Driven Jaynes–Cummings model with a Kerr term: sixth level of a sector

A doublet (σz = ±1, σ₊ = σ₋† = |↑⟩⟨↓|) couples to an untruncated oscillator a. In units of a's quantum,
H = a†a + 2.5σz + 0.1a†²a² + (aσ₊ + a†σ₋) + 0.25(σ₊ + σ₋).
Enclose the sixth-lowest eigenvalue E among the states that H connects to |0,↓⟩ (no quanta).

Bounds are rounded outwards (lower ones down, upper ones up). Gaps come from the printed numbers.

aσ₊ annihilates |0,↓⟩, and σ₊ and a†σ₋ alternately generate |0,↓⟩, |0,↑⟩, |1,↓⟩, |1,↑⟩, |2,↓⟩, …. In this chain d(n) = ⟨n|H|n⟩ and β(n) = ⟨n−1|H|n⟩², counting sites from 0.
|j,↓⟩: d(2j) = 0.1j² + 0.9j − 2.5, β(2j) = j.
|j,↑⟩: d(2j+1) = 0.1j² + 0.9j + 2.5, β(2j+1) = 0.0625.
Thus d = −2.5, 2.5, −1.5, 3.5, −0.3, 4.7, 1.1, 6.1, … and β = 0, 0.0625, 1, 0.0625, 2, 0.0625, 3, 0.0625, ….

For any weight q > 0, a link can lower the energy by at most qψ(n)² + (β/q)ψ(n−1)², by a completed square. So H ≥ diag R, with R(n) = d(n) − q(n) − β(n+1)/q(n+1) and q(0) = 0. For the tail, q(2j) = 0.32j and q(2j+1) = 1.25 give
R(2j) = 0.1j² + 0.9j − 2.5 − 0.32j − 0.05 = 0.1j² + 0.58j − 2.55,
R(2j+1) = 0.1j² + 0.9j + 2.5 − 1.25 − 3.125 = 0.1j² + 0.9j − 1.875.
Beyond site 8, R(n) ≥ R(10) = 2.85 ≥ x = 2.744, so there the pivots of H − x, eliminated inwards by p(n) = d(n) − x − β(n+1)/p(n+1), are at least q(n). From q(9) = 1.25, rounding down:
p(8): −0.044 − 0.0625/1.25 → −0.094
p(7): 3.356 + 4/0.094 → 45.909
p(6): −1.644 − 0.0625/45.909 → −1.646
p(5): 1.956 + 3/1.646 → 3.778
p(4): −3.044 − 0.0625/3.778 → −3.061
p(3): 0.756 + 2/3.061 → 1.409
p(2): −4.244 − 0.0625/1.409 → −4.289
p(1): −0.244 + 1/4.289 → −0.011
p(0): −5.244 + 0.0625/0.011 → 0.437
With five negative pivots, Sylvester's law of inertia allows at most five levels below x, so E ≥ 2.744.

Cutting the chain after site 8 can only raise each level (Ritz). At x = 2.746, rounding up:
p(8): −0.046 → −0.046
p(7): 3.354 + 4/0.046 → 90.311
p(6): −1.646 − 0.0625/90.311 → −1.646
p(5): 1.954 + 3/1.646 → 3.777
p(4): −3.046 − 0.0625/3.777 → −3.062
p(3): 0.754 + 2/3.062 → 1.408
p(2): −4.246 − 0.0625/1.408 → −4.29
p(1): −0.246 + 1/4.29 → −0.012
p(0): −5.246 + 0.0625/0.012 → −0.037
Six are negative, so E < 2.746.

Likewise, with more digits and enough sites to converge, for levels 1 to 7:
level | uncoupled | lower | upper
1 | −2.5 | −2.5156 | −2.5155
2 | −1.5 | −1.7472 | −1.7471
3 | −0.3 | −0.7772 | −0.7771
4 | 1.1 | 0.3948 | 0.3949
5 | 2.5 | 1.7689 | 1.7690
6 | 2.7 | 2.7450 | 2.7451
7 | 3.5 | 3.3450 | 3.3451
Levels 6 and 7 stay at least 0.599 apart.

Levels 5 to 7 have the mean spacing D ≈ 0.788. Each row is a separate certificate, whose pivots keep more digits than the worked ones.
last site kept | lower (pivots) | upper (chain cut there) | gap/D | time
5 | 0.09 (tail) | 4.72 | 5.9 | 2 ms
6 | 1.37 (tail) | 3.98 | 3.3 | 3 ms
7 | 1.37 (tail) | 3.98 | 3.3 | 3 ms
8 | 2.7450472177 | 2.7450472190 | 1.6e-9 | 3 ms
(tail): set by the least R further out.

The uncertified eigenvector's largest weights are 94.5% on |0,↑⟩ and 5.1% on |1,↓⟩, with ⟨a†a⟩ ≈ 0.0537 and ⟨σz⟩ ≈ 0.892.